Rabi model: fourth level of a sector

A doublet (σz = ±1, σ₊ = σ₋† = |↑⟩⟨↓|) couples to an untruncated oscillator a. In units of a's quantum,
H = a†a + 1.5σz + 0.2(a + a†)(σ₊ + σ₋).
Enclose the fourth-lowest eigenvalue E among the states that H connects to |0,↑⟩ (no quanta).

Bounds are rounded outwards (lower ones down, upper ones up). Gaps come from the printed numbers.

aσ₋ annihilates |0,↑⟩, and a†σ₋ and a†σ₊ alternately generate |0,↑⟩, |1,↓⟩, |2,↑⟩, |3,↓⟩, |4,↑⟩, …. In this chain d(n) = ⟨n|H|n⟩ and β(n) = ⟨n−1|H|n⟩², counting sites from 0.
|2j,↑⟩: d(2j) = 2j + 1.5, β(2j) = 0.04(2j).
|2j+1,↓⟩: d(2j+1) = (2j+1) − 1.5 = 2j − 0.5, β(2j+1) = 0.04(2j+1).
Thus d = 1.5, −0.5, 3.5, 1.5, 5.5, 3.5, 7.5, 5.5, … and β = 0, 0.04, 0.08, 0.12, 0.16, 0.2, 0.24, 0.28, ….

For any weight q > 0, a link can lower the energy by at most qψ(n)² + (β/q)ψ(n−1)², by a completed square. So H ≥ diag R, with R(n) = d(n) − q(n) − β(n+1)/q(n+1) and q(0) = 0. For the tail, q(2j) = 0.64(2j) and q(2j+1) = 0.25(2j+1) give
R(2j) = 2j + 1.5 − 0.64(2j) − 0.16 = 0.72j + 1.34,
R(2j+1) = 2j − 0.5 − 0.25(2j+1) − 0.0625 = 1.5j − 0.8125.
Beyond site 7, R(n) ≥ R(8) = 4.22 ≥ x = 3.349, so there the pivots of H − x, eliminated inwards by p(n) = d(n) − x − β(n+1)/p(n+1), are at least q(n). From q(8) = 5.12, rounding down:
p(7): 2.151 − 0.32/5.12 → 2.088
p(6): 4.151 − 0.28/2.088 → 4.016
p(5): 0.151 − 0.24/4.016 → 0.091
p(4): 2.151 − 0.2/0.091 → −0.047
p(3): −1.849 + 0.16/0.047 → 1.555
p(2): 0.151 − 0.12/1.555 → 0.073
p(1): −3.849 − 0.08/0.073 → −4.945
p(0): −1.849 + 0.04/4.945 → −1.841
With three negative pivots, Sylvester's law of inertia allows at most three levels below x, so E ≥ 3.349.

Cutting the chain after site 7 can only raise each level (Ritz). At x = 3.351, rounding up:
p(7): 2.149 → 2.149
p(6): 4.149 − 0.28/2.149 → 4.019
p(5): 0.149 − 0.24/4.019 → 0.09
p(4): 2.149 − 0.2/0.09 → −0.073
p(3): −1.851 + 0.16/0.073 → 0.341
p(2): 0.149 − 0.12/0.341 → −0.202
p(1): −3.851 + 0.08/0.202 → −3.454
p(0): −1.851 + 0.04/3.454 → −1.839
Four are negative, so E < 3.351.

Likewise, with more digits and enough sites to converge, for levels 1 to 5:
level | uncoupled | lower | upper
1 | −0.5 | −0.5398 | −0.5397
2 | 1.5 | 1.4036 | 1.4037
3 | 1.5 | 1.5196 | 1.5197
4 | 3.5 | 3.3498 | 3.3499
5 | 3.5 | 3.5762 | 3.5763
Levels 2 and 3 stay at least 0.115 apart.

Levels 3 to 5 have the mean spacing D ≈ 1.03. Each row is a separate certificate, whose pivots keep more digits than the worked ones.
last site kept | lower (pivots) | upper (chain cut there) | gap/D | time
3 | 2.18 (tail) | 3.58 | 1.4 | 3 ms
4 | 2.18 (tail) | 3.58 | 1.4 | 3 ms
5 | 3.347 | 3.407 | 0.058 | 4 ms
6 | 3.3494 | 3.3517 | 0.0022 | 4 ms
8 | 3.3498663 | 3.3498676 | 1.3e-6 | 5 ms
9 | 3.349866898 | 3.349866909 | 1.1e-8 | 3 ms
(tail): set by the least R further out.

The uncertified eigenvector's largest weights are 94.2% on |5,↓⟩ and 3.8% on |4,↑⟩, with ⟨a†a⟩ ≈ 4.96 and ⟨σz⟩ ≈ −0.887.